Three protons and four neutrons in the 0f7/2 shell with a Gaussian force: bounds on the lowest I = 3/2, T = 1/2 level

Three protons and four neutrons occupy one j = 7/2 orbit, a finite basis of 16 states, as in the simplest model of ⁴⁷V on a ⁴⁰Ca core. In MeV,
H = −2 n₀ − 1.07 n₁ − 0.53 n₂ − 0.55 n₃ − 0.28 n₄ − 0.56 n₅ − 0.16 n₆ − 1.15 n₇,
where n_J counts the pairs of angular momentum J = 0, …, 7 (isospin 1 for even J, 0 for odd). The pair energies come, scaled and rounded, from an attraction ∝ exp(−r²/μ²) that acts only in even partial waves, with μ = 0.5 in units of the oscillator length. Bound E, the lowest of the eleven levels with total spin I = 3/2 and isospin T = 1/2.

Bounds are rounded outwards (lower ones down, upper ones up), and the certificate's collected terms down. Gaps and percentages come from the printed numbers.

⟨H⟩ depends only on the mean n_J ≥ 0, so minimizing it under any conditions that every state obeys bounds E from below. There are 7·6/2 = 21 pairs, so E ≥ 21·(−2) = −42. Written as a sum over pairs, T² fixes Y = n₀ + n₂ + n₄ + n₆ at T(T + 1)/2 + 3·7·5/8 = 27/2. Likewise I² fixes X = 2 n₁ + 6 n₂ + 12 n₃ + 20 n₄ + 30 n₅ + 42 n₆ + 56 n₇ at I(I + 1) + 7·5·j(j + 1) = 15/4 + 2205/4 = 555. These sum rules give −29.72, at n₀ = 72/7, n₆ = 45/14 and n₇ = 15/2.

The square of the rank-k multipole operator (k = 2, …, 7) can't be negative. Recoupled into pairs, it is G_k = 7 + 2 Σ R_k(J) n_J ≥ 0, with R_k(J) = −8(−1)^J{7/2 7/2 J; 7/2 7/2 k} (a 6j symbol). The isovector one (k ≥ 1) is G′_k = 21 + 2 (Σ_(J even) − 3 Σ_(J odd)) R_k(J) n_J ≥ 0. The SO(5) quasi-spin Casimir gives n₀ = [(7 − v)(15 − v)/4 + t(t + 1) − 3/4]/8 at seniority v and reduced isospin t. State counting allows (v, t) = (3, 3/2), (3, 1/2), (5, 3/2), (5, 1/2) and (7, 1/2), with n₀ = 15/8, 3/2, 1, 5/8 and 0, so n₀ ≤ 15/8.

Of these 14 inequalities the minimum violates seven. Each step imposes the violated one that raises the bound most. Only the closest runners-up are named, and bounds come from the unrounded minima.
1. Imposing n₀ ≤ 15/8 gives E ≥ −17.87, at n₀ = 15/8, n₂ = 157/16, n₆ = 29/16 and n₇ = 15/2. In its place, G₇ (which was −14) would give −21.65, G₅ (which was −14) would give −23.62 and G′₁ (which was −32) would give −23.93.
2. G′₁ = 21 − (126 n₀ − 354 n₁ + 102 n₂ − 234 n₃ + 46 n₄ − 18 n₅ − 42 n₆ + 294 n₇)/63 is −227/7 there. Imposing G′₁ ≥ 0 gives E ≥ −16.37, at n₀ = 15/8, n₁ = 227/96, n₂ = 401/64, n₆ = 343/64 and n₇ = 493/96. In its place, G₇ (which was −5.9) would give −16.60.
3. G₃ = 7 − (462 n₀ + 286 n₁ + 22 n₂ − 186 n₃ − 202 n₄ + 6 n₅ + 238 n₆ − 98 n₇)/231 is −3.62 there. Imposing G₃ ≥ 0 gives E ≥ −16.08, at n₀ = 15/8, n₁ = 227/96, n₂ ≈ 4.61, n₄ ≈ 2.71, n₆ ≈ 4.30 and n₇ = 493/96.
4. G′₂ = 21 + (210 n₀ − 510 n₁ + 98 n₂ − 30 n₃ − 70 n₄ + 330 n₅ − 70 n₆ − 294 n₇)/105 is −1.5 there. Imposing G′₂ ≥ 0 gives E ≥ −15.97, at n₀ = 15/8, n₁ ≈ 2.14, n₂ ≈ 4.82, n₃ ≈ 0.273, n₄ ≈ 2.36, n₆ ≈ 4.44 and n₇ ≈ 5.08.
Now all 14 hold. For a certificate, subtract the conditions with rounded multipliers, collect terms, and give all 21 pairs the lowest coefficient:
H ≥ H − 1.193 (15/8 − n₀) − 0.09959 G′₁ − 0.1328 G₃ − 0.07261 G′₂ − 0.646 (Y − 27/2) − 0.01063 (X − 555)
≥ 7.8379 − 1.1335 n₀ − 1.1338 n₁ − 1.1337 n₂ − 1.1337 n₃ − 1.1337 n₄ − 1.1322 n₅ − 1.1337 n₆ − 1.1336 n₇
≥ 7.8379 − 21·1.1338 ≥ −15.98. The unrounded certificate, which isn't printed, proves the stronger −15.97.
Leaving out one group at a time, the linear program falls to −17.16 without seniority, to −16.58 without the G′_k and to −16.37 without the odd-rank G_k, and can spare the even-rank G_k.

Trial states in this sector bound E from above. One of greatest G₂, with n_J ≈ 1.18, 1.24, 3.91, 1.35, 3.86, 1.16, 4.55, 3.75, gives E ≤ −13.27. The best I = 3/2, T = 1/2 vector in 301 determinants (40 ms), with n_J ≈ 1.74, 0.94, 2.82, 1.22, 4.99, 1.66, 3.95, 3.68, gives E ≤ −13.84. The best vector's excess of 2.14 MeV over −15.98 comes from the certificate's terms (multiplier times value in the unrounded state), led by 0.07261·11.2 for G′₂ (38%), 0.1328·4.88 for G₃ (30%), 0.09959·5.03 for G′₁ (23%) and 1.193·0.133 for (15/8 − n₀) (7%). The other 2% is rounding and smaller terms.

For O of the form a†a†a† (T1) or a†a†a (T2), the three-body terms of O†O + OO† ≥ 0 cancel, which leaves 37 matrix conditions on the n_J, of size ≤ 8. Step 4 violates 20, above all T2 at rank 9/2 and isospin 1/2. That one implies −7 n₀ + 60 n₁ − 24 n₂ + 149 n₃ − 4 n₄ + 80 n₅ + 20 n₆ − 55 n₇ ≥ 0, where step 4 has −160, and this cut alone gives −15.37. With all 37, a minimum (uncertified) has n_J ≈ 1.88, 1.57, 4.00, 0.81, 2.97, 0.90, 4.66, 4.21.
conditions | E ≥ | gap | time
sum rules | −29.72 | 524% | <1 ms
linear program | −15.97 | 70% | <1 ms
+ T1 | −15.17 | 44% | 10 ms
+ T2 | −14.93 | 36% | 40 ms
Gaps to the upper bound are shares of the 3.03 MeV of binding below −10.81, the mean energy of all T = 1/2 states. So −14.93 ≤ E ≤ −13.84 MeV, with the lower bound from the T2 row, whose own certificate isn't printed.

For 7 nucleons and I = 3/2, each isospin has its own value of Y, and so its own two lower bounds and upper bound:
T | levels | linear program | + T1, T2 | E ≤
1/2 | 11 | −15.97 | −14.93 | −13.84
3/2 | 9 | −14.29 | −13.26 | −12.22
5/2 | 2 | −11.12 | −10.36 | −9.25
This proves that T = 1/2 lies lowest, by at least 0.58 MeV.